The magnetization curve of the spin-(½, 3/2, ½) Heisenberg chain of linked isosceles triangles

Each cell n ∈ ℤ has spins aₙ, bₙ and cₙ of lengths ½, 3/2 and ½ (ħ = 1), and

H = H₀ − h Sᶻ_total, with H₀ = Σₙ [aₙ·bₙ + bₙ·cₙ + 0.5 aₙ·cₙ + 2 cₙ·aₙ₊₁].

Bound M, the ground state's Sᶻ per cell, for h ≥ 0.

Bounds on energies, M and h are rounded outwards (lower ones down, upper ones up). Widths come from the printed bounds.

Let e(h) be the ground-state energy per cell. At h = 3.6, the translates of

K = a₂·b₂ + b₂·c₂ + 0.5 a₂·c₂ + c₁·a₂ + c₂·a₃ − 2.75 aᶻ₂ − 0.85 aᶻ₃ − 3.6 bᶻ₂ − cᶻ₁ − 2.6 cᶻ₂

add up to H. The lowest sectors of K begin at −5.560 for total Sᶻ = ½ (15 states), −7.146 for 3/2 (11), −7.1712 for 5/2 (5) and −6.875 for 7/2 (1). So e(3.6) ≥ −7.172.

Below, L ≤ e comes in the same way from clusters of up to eight spins, with the best added operator that cancels between translates. These are separate certificates, which are not printed, and L(3.6) = −7.13673 improves on the bound from K. A matrix-product state with ⟨H₀⟩ ≤ ε and magnetization m (both rounded safely) gives e ≤ U = ε − hm, rounded up. Reversing all spins shows that M ≥ 0 for h > 0. A ground state at h is a trial state at h′, so (h′ − h)M ≤ U(h) − L(h′), and the best h′ on each side gives the last column. A cluster certificate proves M = 2.5 for h > 4.001.

h | ε | m | U | L | proved M
0 | −2.7966 | 0 | −2.7966 | −2.816 | within ±0.30
0.4 | −2.6954 | 0.5 | −2.8954 | −2.913 | 0.19 to 0.70
0.8 | −2.458 | 0.8599 | −3.1459 | −3.174 | 0.58 to 1.12
1.2 | −2.0956 | 1.2265 | −3.5674 | −3.591 | 0.98 to 1.43
1.6 | −1.73616 | 1.5 | −4.13616 | −4.13713 | 1.36 to 1.51
2 | −1.73616 | 1.5 | −4.73616 | −4.73695 | 1.4975 to 1.5004
2.4 | −1.73616 | 1.5 | −5.33616 | −5.33686 | 1.4987 to 1.5005
2.8 | −1.73616 | 1.5 | −5.93616 | −5.93679 | 1.4991 to 1.5008
3.2 | −1.73616 | 1.5 | −6.53616 | −6.53675 | 1.4993 to 1.5015
3.6 | −1.73616 | 1.5 | −7.13616 | −7.13673 | 1.49 to 1.85
4 | 2.12499 | 2.49999 | −7.87497 | −7.87501 | 1.84 to 2.5
4.4 | 2.125 | 2.5 | −8.875 | −8.875 | 2.5

The trial energy −1.73616 − 1.5h exceeds L(1.6) by at most 0.00097 and L(3.6) by at most 0.00057, so 1.5 − 0.00097/(h − 1.6) ≤ M ≤ 1.5 + 0.00057/(3.6 − h) in between. For 2.1 ≤ h ≤ 3.1, this keeps M within 1.4980 to 1.5012, where 3/2 is 3/5 of saturation. The trial state at h = 1.6 has, averaged over n, ⟨aᶻₙ⟩ = 0.035, ⟨bᶻₙ⟩ = 1.431, ⟨cᶻₙ⟩ = 0.035, ⟨aₙ·bₙ⟩ = −0.190, ⟨bₙ·cₙ⟩ = −0.190, ⟨aₙ·cₙ⟩ = −0.001 and ⟨cₙ·aₙ₊₁⟩ = −0.678.

At h = 2.8, the rows 1.6 and 3.6 give (−4.13713 + 5.93616)/1.2 ≤ M ≤ (−5.93616 + 7.13673)/0.8. That interval depends on the cluster (a run of sites in the order a₁, b₁, c₁, a₂, …) as follows.

best of up to three clusters of each length, by the sum of both L | L(1.6) | L(3.6) | M(2.8) | width, as a part of saturation | time
a₁…a₂ | −4.47 | −7.162 | 1.22 to 1.54 | 13% | 0.1 s
a₁…b₂ | −4.155 | −7.152 | 1.484 to 1.520 | 1.4% | 0.3 s
b₁…a₃ | −4.1429 | −7.14271 | 1.494 to 1.509 | 0.60% | 0.6 s
a₁…a₃ | −4.1375 | −7.13705 | 1.4988 to 1.5012 | 0.096% | 2 s
first table (up to 8 spins) | −4.13713 | −7.13673 | 1.4991 to 1.5008 | 0.068% | 7 s

The rounded table can't prove an exactly flat plateau, but it limits how wide one can be. A state of magnetization M has ⟨H₀⟩ ≥ L + hM for every row of the first table. To be a ground state it must lie at or below every trial energy, which is possible only between the fields listed here for chosen values of M.

M | ⟨H₀⟩ ≥ | lowest h | highest h
1/2 | −2.713 | (−2.713 + 2.7966)/0.5 ≥ 0.16 | (−2.458 + 2.713)/(0.8599 − 0.5) ≤ 0.71
3/2 | −1.73673 | (−1.73673 + 2.0956)/(1.5 − 1.2265) ≥ 1.31 | (2.125 + 1.73673)/(2.5 − 1.5) ≤ 3.87